Is there a gap in a qutrit chain with the moves 02 ↔ 20 and 12 ↔ 21?

Each site of an infinite chain has the states |0⟩, |1⟩, |2⟩, and H = Σhᵢ, where hᵢ acts on 2 consecutive sites as P₁ + P₂ + P₃, with orthogonal projectors on
P₁: 2|02⟩ − |20⟩
P₂: |12⟩ + 2|21⟩
P₃: the span of |01⟩, |10⟩
Bound Δ, the infimum of the positive spectrum over all finite defects and domain walls between zero-energy states.

All bounds are rounded outwards (lower ones down, upper ones up).

The moves conserve the counts N(1) and N(2). Up to period 3, the repeating patterns on which no term acts are 0, 1 and 2.

Upper bounds. H maps a finite defect in such patterns only to other shapes and positions of it, and any positive level among these is at least Δ (z is the Bloch phase per step, tried at ±1). A search of hundreds of defects for low levels gave these examples:
- …000 111… cannot move. On it H = 1.
- …000 2 000… only hops, in steps of 1. On it 5H = 5 − 2z − 2z⁻¹. At z = 1 this is 1/5.
- …111 222 000… reaches more than 1000 shapes. Keeping 3, 10, 40, 200, 1000 of them, always adding the narrowest neighbour (widths up to 4, 5, 6, 9, 14), and minimizing ⟨H²⟩/⟨H⟩, which ignores zero modes, gives Δ ≤ 0.703, 0.489, 0.207, 0.0263, 0.0219.

On 3 sites, h₁+h₂ splits the strings on which it acts into connected classes:
001 (and 3 more with this spectrum): 1
002 020 200 (and 3 more with this spectrum): [[4,−2,0], [−2,5,−2], [0,−2,1]]/5, eigenvalues 0, 3/5, 7/5
010 (and 1 more with this spectrum): 2
012 021 201: [[6,2,0], [2,8,−2], [0,−2,6]]/5, eigenvalues 4/5, 6/5, 2
102 120 210: [[9,−2,0], [−2,2,2], [0,2,9]]/5, eigenvalues 1/5, 9/5, 2

Lower bounds. Let εₘ be the least nonzero level of m consecutive terms with open ends. Terms more than 1 apart commute, so their products are ≥ 0, and ‖h‖ ≤ 1. Squaring the block and adding its translates, as Knabe did, then gives Δ ≥ (mεₘ − 1)/(m − 1), which no length below makes positive. A semidefinite program also looks for a γ for which H² − γH splits into positive m-term pieces and positive distant products, so Δ ≥ γ.
m | largest matrix | εₘ ≥ | in the class of | unknowns in the program | γ | seconds
2 | 3 | 1/5 | 102 | 4 | fails (≈ −0.24) | 0.04
3 | 6 | 0.0550 | 1022 | 30 | fails (≈ −0.074) | 0.04
4 | 10 | 0.0164 | 10222 | 170 | fails (≈ −0.022) | 0.09
5 | 20 | 0.00502 | 102222 | 900 | fails (≈ −0.0061) | 0.5
6 | 35 | 0.00151 | 1022222 | 4732 | fails (≈ −0.0016) | 22
7 | 70 | 0.000449 | 10222222 | – | not run | 0.7

So Δ ≤ 0.0219, and none of these lower bounds is positive.